Forces and potentials from energy bounds for ¹A₁, ³A₁ and ³B₂ in He₃H⁵⁺ (triangle with a long tail, R = 1.25 bohr)

Two electrons move in the continuum around fixed nuclei: He(1), He(2) and He(3) form an equilateral triangle of side R, and H is a distance 2R beyond He(3), on the line from the triangle's centre, where R = 1.25. In atomic units Ĥ = h₁ + h₂ + 1/r₁₂, with h = −∇²/2 − 2/r_He(1) − 2/r_He(2) − 2/r_He(3) − 1/r_H. Energies omit the nuclear repulsion, 3·4/1.25 + 2/2.5 + 2·2/3.637 ≈ 11.500. The point group is C2v, with He(1) at (0, 0.63, −0.82), He(2) at (0, −0.63, −0.82), He(3) at (0, 0, 0.26) and H at (0, 0, 2.76). In each of the sectors ¹A₁ (totally symmetric), ³A₁ and ³B₂ (transforming like y), the levels are E₀ ≤ E₁ ≤ …, with each multiplet counted once. What does an enclosure of E₀ prove about the exact state?

Bounds are rounded outwards (lower ones and ρ down, upper ones up), and the factor 2λ + 2c − s is rounded up. Relative widths come from the printed numbers.

Certified lower bounds on the levels of h include −6.281 (1a₁), −4.643 (2a₁), −4.570 (1b₂), −2.801 (3a₁), −2.534 (2b₂) and −2.465 (4a₁). Their sums bound the levels of Ĥ, as the repulsion is positive. Bazley's projection, 1/r₁₂ ≥ (Q r₁₂ Q)⁻¹ with Q spanned by the pairs of 23 orbitals, restores part of it:

sector | some low configurations without repulsion | Bazley's E₀ ≥ | Bazley's E₁ ≥
¹A₁ | (1a₁)² −12.562, 1a₁ 2a₁ −10.924, (2a₁)² −9.286 | −11.506 | −9.828
³A₁ | 1a₁ 2a₁ −10.924, 1a₁ 3a₁ −9.082, 1a₁ 4a₁ −8.746 | −10.184 | −8.574
³B₂ | 1a₁ 1b₂ −10.851, 2a₁ 1b₂ −9.213, 1a₁ 2b₂ −8.815 | −10.108 | −8.502

A normalized ψ of K correlated Gaussians has λ = ⟨Ĥ⟩ and r = (Ĥ − λ)ψ. Even with half its kinetic energy, h is certified to stay above −8.7. So with T the electrons' kinetic energy and any s > 0, Ĥ + c ≥ (T + s)/2 for c = 17.4 + s/2. Given ρ ≤ E₁ and μ ≥ ⟨r|(Ĥ + c)⁻¹|r⟩, the weighted Temple inequality bounds λ − E₀ by ε = μ(ρ + c)/(ρ − λ). Where Bazley's bound on E₀ is closer, ε is the distance to that. The part χ of ψ orthogonal to the exact state lies above ρ and has ⟨χ|Ĥ − E₀|χ⟩ ≤ ε, so ‖χ‖² ≤ b = ε/(ρ − λ) and ⟨χ|T|χ⟩ ≤ τ = 2ε + (2λ + 2c − s)b. By hydrogen's inequality ⟨χ|1/r|χ⟩ ≤ ‖χ‖‖∇χ‖, its 1/r₁₂ is at most √(bτ), and its Σ1/r over both electrons twice that. For an operator A ≥ 0, √⟨A⟩ obeys the triangle inequality, so the exact mean lies between the two values (√⟨ψ|A|ψ⟩ ± √⟨χ|A|χ⟩)², once the larger is divided by 1 − b. Each step is rounded outwards, with μ covering the rounding of λ, and each ± has one more unit in its last digit for the rounding of the root before it.

¹A₁ has ρ = −9.828, s = 2 and c = 18.4. Some smaller bases give:

K | λ | μ | ε | b | τ | √(T in ψ) ± √τ | exact T
32 | −11.4585 | 0.00313 | 0.0165 | 0.0102 | 0.155 | 1.993 ± 0.395 | [2.5, 5.8]
64 | −11.45957 | 0.000375 | 0.00198 | 0.00122 | 0.0185 | 1.994 ± 0.138 | [3.4, 4.6]
128 | −11.459705 | 4.61×10⁻⁵ | 0.000243 | 0.000149 | 0.00226 | 1.9940 ± 0.0477 | [3.78, 4.17]

At K = 256 (44 s), λ = −11.4597195 and μ = 5.53×10⁻⁶. Rounding up, ε = 0.0000291, b = 0.0000291/1.6317195 = 1.79×10⁻⁵, τ = 2·0.0000291 + 11.89·1.79×10⁻⁵ = 0.000272 and √(bτ) = 6.98×10⁻⁵.

A | mean in ψ | its root ± √(bound in χ) | exact mean | relative width
T | 3.97590 | 1.9940 ± 0.0166 | [3.91, 4.05] | 3.5%
1/r₁₂ | 1.024414 | 1.01213 ± 0.00837 | [1.007, 1.042] | 3.4%
Σ1/r_He(1) | 2.59888 | 1.6121 ± 0.0120 | [2.560, 2.638] | 3.0%
Σ1/r_He(3) | 2.71552 | 1.6479 ± 0.0120 | [2.676, 2.756] | 2.9%
Σ1/r_H | 0.63346 | 0.7959 ± 0.0120 | [0.614, 0.653] | 6.2%

³A₁ has ρ = −8.574, s = 5 and c = 19.9. Some smaller bases give:

K | λ | μ | ε | b | τ | √(T in ψ) ± √τ | exact T
32 | −10.1681 | 0.00278 | 0.0159 | 0.00998 | 0.177 | 2.284 ± 0.422 | [3.4, 7.4]
64 | −10.16933 | 0.000373 | 0.00265 | 0.00167 | 0.0295 | 2.284 ± 0.173 | [4.4, 6.1]
128 | −10.169470 | 5.78×10⁻⁵ | 0.000411 | 0.000258 | 0.00456 | 2.2843 ± 0.0677 | [4.91, 5.54]

At K = 256 (51 s), λ = −10.1694899 and μ = 7.33×10⁻⁶. Rounding up, ε = 0.0000521, b = 0.0000521/1.5954899 = 3.27×10⁻⁵, τ = 2·0.0000521 + 14.47·3.27×10⁻⁵ = 0.000578 and √(bτ) = 0.000138.

A | mean in ψ | its root ± √(bound in χ) | exact mean | relative width
T | 5.21817 | 2.2843 ± 0.0242 | [5.10, 5.33] | 4.4%
1/r₁₂ | 0.73328 | 0.8563 ± 0.0119 | [0.713, 0.754] | 5.6%
Σ1/r_He(1) | 2.33736 | 1.5288 ± 0.0168 | [2.28, 2.39] | 4.7%
Σ1/r_He(3) | 3.04790 | 1.7458 ± 0.0168 | [2.98, 3.11] | 4.3%
Σ1/r_H | 0.67568 | 0.8220 ± 0.0168 | [0.648, 0.704] | 8.3%

³B₂ has ρ = −8.502, s = 5 and c = 19.9. Some smaller bases give:

K | λ | μ | ε | b | τ | √(T in ψ) ± √τ | exact T
32 | −10.0938 | 0.00214 | 0.0142 | 0.00893 | 0.159 | 2.287 ± 0.400 | [3.5, 7.3]
64 | −10.09470 | 0.000275 | 0.00197 | 0.00124 | 0.0221 | 2.287 ± 0.150 | [4.5, 6.0]
128 | −10.094813 | 3.19×10⁻⁵ | 0.000229 | 0.000144 | 0.00257 | 2.2867 ± 0.0508 | [4.99, 5.47]

At K = 256 (45 s), λ = −10.0948249 and μ = 4.52×10⁻⁶. Rounding up, ε = 0.0000324, b = 0.0000324/1.5928249 = 2.04×10⁻⁵, τ = 2·0.0000324 + 14.62·2.04×10⁻⁵ = 0.000364 and √(bτ) = 8.62×10⁻⁵.

A | mean in ψ | its root ± √(bound in χ) | exact mean | relative width
T | 5.22884 | 2.2867 ± 0.0192 | [5.14, 5.32] | 3.4%
1/r₁₂ | 0.736132 | 0.85798 ± 0.00930 | [0.720, 0.753] | 4.5%
Σ1/r_He(1) | 2.78243 | 1.6681 ± 0.0133 | [2.738, 2.828] | 3.2%
Σ1/r_He(3) | 2.16515 | 1.4714 ± 0.0133 | [2.126, 2.205] | 3.6%
Σ1/r_H | 0.59978 | 0.7745 ± 0.0133 | [0.579, 0.621] | 7.0%

The total energy E is E₀ ∈ [λ − ε, λ] plus the centres' own [11.4999, 11.5000]. The virial theorem gives the force on a uniform stretch, −R dE/dR = E + ⟨T⟩:

state | E | E + ⟨T⟩ | dE/dR | the frame tends to
¹A₁ | [0.0401, 0.0403] | [3.9501, 4.0903] | [−3.28, −3.16] | expand
³A₁ | [1.3303, 1.3306] | [6.4303, 6.6606] | [−5.33, −5.14] | expand
³B₂ | [1.4050, 1.4052] | [6.5450, 6.7252] | [−5.39, −5.23] | expand

The exact means are ordered (with chains of overlapping ones in braces) as follows.
T: ¹A₁ < {³A₁, ³B₂}
1/r₁₂: {³A₁, ³B₂} < ¹A₁
Σ1/r_He(1): ³A₁ < ¹A₁ < ³B₂
Σ1/r_He(3): ³B₂ < ¹A₁ < ³A₁
Σ1/r_H: {³B₂, ¹A₁, ³A₁}, where ³B₂ lies below ³A₁